3-state Potts chain, with J₁ and J₃

Each site of an infinite chain has a colour s, which is a, b or c. The energy is the sum over i of w = J₁δ(sᵢ₋₁, sᵢ) + J₃δ(sᵢ₋₃, sᵢ). Bound the least energy per site, E₀, over all sequences, for (J₁, J₃) = (−4, 1), (−3, 1), (−7, 2) and (−7, 1).

The colours are equivalent, so after each step they are renamed in order of first appearance in the state. A sequence is a walk v → v′ on 5 states, the last three symbols, and w(x) is the cost of appending x. For any function u, u(v′) − u(v) telescopes, so E₀ ≥ min [w + u(v′) − u(v)] over all steps. Any cycle's mean cost is an upper bound, and the best u reaches the minimum mean cycle.

For (−4, 1), no step is cheaper than appending b to aab, so E₀ ≥ −4. Howard's policy iteration chooses one step p from each state, at first the cheapest. It keeps the best cycle, reroutes the states that miss it, and solves u(v) = w − (cycle mean) + u(v′) along p. The next round takes the steps of least w + u(v′). The table gives each round's p, after rerouting, and its u.

v | w(a) | w(b) | w(c) | p₁ | u₁
aaa | −3 | 0 | 0 | a | 0
aab | 1 | −4 | 0 | b | −2
aba | −3 | 0 | 0 | a | −1
abb | 1 | −4 | 0 | b | −1
abc | 1 | 0 | −4 | c | −2

Round 1: repeating (a) gives E₀ ≤ −3. Take u = u₁. Then no excess Δ = w + u(v′) − u(v) + 3 is negative:

v | u | Δ(a) | Δ(b) | Δ(c)
aaa | 0 | 0 | 1 | 1
aab | −2 | 5 | 0 | 3
aba | −1 | 0 | 3 | 2
abb | −1 | 3 | 0 | 2
abc | −2 | 4 | 4 | 0

Δ vanishes along aaa → aaa, which repeats (a), so E₀ = J₁ + J₃ = −3. No other cycle ties. Now vary J₁ alone. As E₀ is concave, certificates at the crossings and limits (not shown) prove the whole table.

a ground state | E₀ | range
(a) | 1 + J₁ | J₁ ≤ −3
(aaabbb) | 2J₁/3 | −3 ≤ J₁ ≤ 0
(ab) | 0 | J₁ ≥ 0

For (−3, 1), no step is cheaper than appending b to aab, so E₀ ≥ −3.

v | w(a) | w(b) | w(c) | p₁ | u₁
aaa | −2 | 0 | 0 | a | 0
aab | 1 | −3 | 0 | b | −2
aba | −2 | 0 | 0 | a | −1
abb | 1 | −3 | 0 | b | −1
abc | 1 | 0 | −3 | c | −2

Round 1: repeating (a) gives E₀ ≤ −2. Take u = u₁. Then no excess Δ = w + u(v′) − u(v) + 2 is negative:

v | u | Δ(a) | Δ(b) | Δ(c)
aaa | 0 | 0 | 0 | 0
aab | −2 | 4 | 0 | 2
aba | −1 | 0 | 2 | 1
abb | −1 | 2 | 0 | 1
abc | −2 | 3 | 3 | 0

Δ vanishes along aaa → aaa, which repeats (a), so E₀ = J₁ + J₃ = −2. Other cycles, such as (aaabbb), have no excess either. In all, 5 steps on 3 states lie on such cycles. The largest eigenvalue of their adjacency matrix is the root 1.6956 of x³ − x² − 2, whose logarithm, 0.528, is the residual entropy per site. Now vary J₁ alone.

a ground state | E₀ | range
(a) | 1 + J₁ | J₁ ≤ −3
(aaabbb) | 2J₁/3 | −3 ≤ J₁ ≤ 0
(ab) | 0 | J₁ ≥ 0

For (−7, 2), no step is cheaper than appending b to aab, so E₀ ≥ −7.

v | w(a) | w(b) | w(c) | p₁ | u₁
aaa | −5 | 0 | 0 | a | 0
aab | 2 | −7 | 0 | b | −4
aba | −5 | 0 | 0 | a | −2
abb | 2 | −7 | 0 | b | −2
abc | 2 | 0 | −7 | c | −4

Round 1: repeating (a) gives E₀ ≤ −5. Take u = u₁. Then no excess Δ = w + u(v′) − u(v) + 5 is negative:

v | u | Δ(a) | Δ(b) | Δ(c)
aaa | 0 | 0 | 1 | 1
aab | −4 | 9 | 0 | 5
aba | −2 | 0 | 5 | 3
abb | −2 | 5 | 0 | 3
abc | −4 | 7 | 7 | 0

Δ vanishes along aaa → aaa, which repeats (a), so E₀ = J₁ + J₃ = −5. No other cycle ties. Now vary J₁ alone.

a ground state | E₀ | range
(a) | 2 + J₁ | J₁ ≤ −6
(aaabbb) | 2J₁/3 | −6 ≤ J₁ ≤ 0
(ab) | 0 | J₁ ≥ 0

For (−7, 1), no step is cheaper than appending b to aab, so E₀ ≥ −7.

v | w(a) | w(b) | w(c) | p₁ | u₁
aaa | −6 | 0 | 0 | a | 0
aab | 1 | −7 | 0 | b | −2
aba | −6 | 0 | 0 | a | −1
abb | 1 | −7 | 0 | b | −1
abc | 1 | 0 | −7 | c | −2

Round 1: repeating (a) gives E₀ ≤ −6. Take u = u₁. Then no excess Δ = w + u(v′) − u(v) + 6 is negative:

v | u | Δ(a) | Δ(b) | Δ(c)
aaa | 0 | 0 | 4 | 4
aab | −2 | 8 | 0 | 6
aba | −1 | 0 | 6 | 5
abb | −1 | 6 | 0 | 5
abc | −2 | 7 | 7 | 0

Δ vanishes along aaa → aaa, which repeats (a), so E₀ = J₁ + J₃ = −6. No other cycle ties. Now vary J₁ alone.

a ground state | E₀ | range
(a) | 1 + J₁ | J₁ ≤ −3
(aaabbb) | 2J₁/3 | −3 ≤ J₁ ≤ 0
(ab) | 0 | J₁ ≥ 0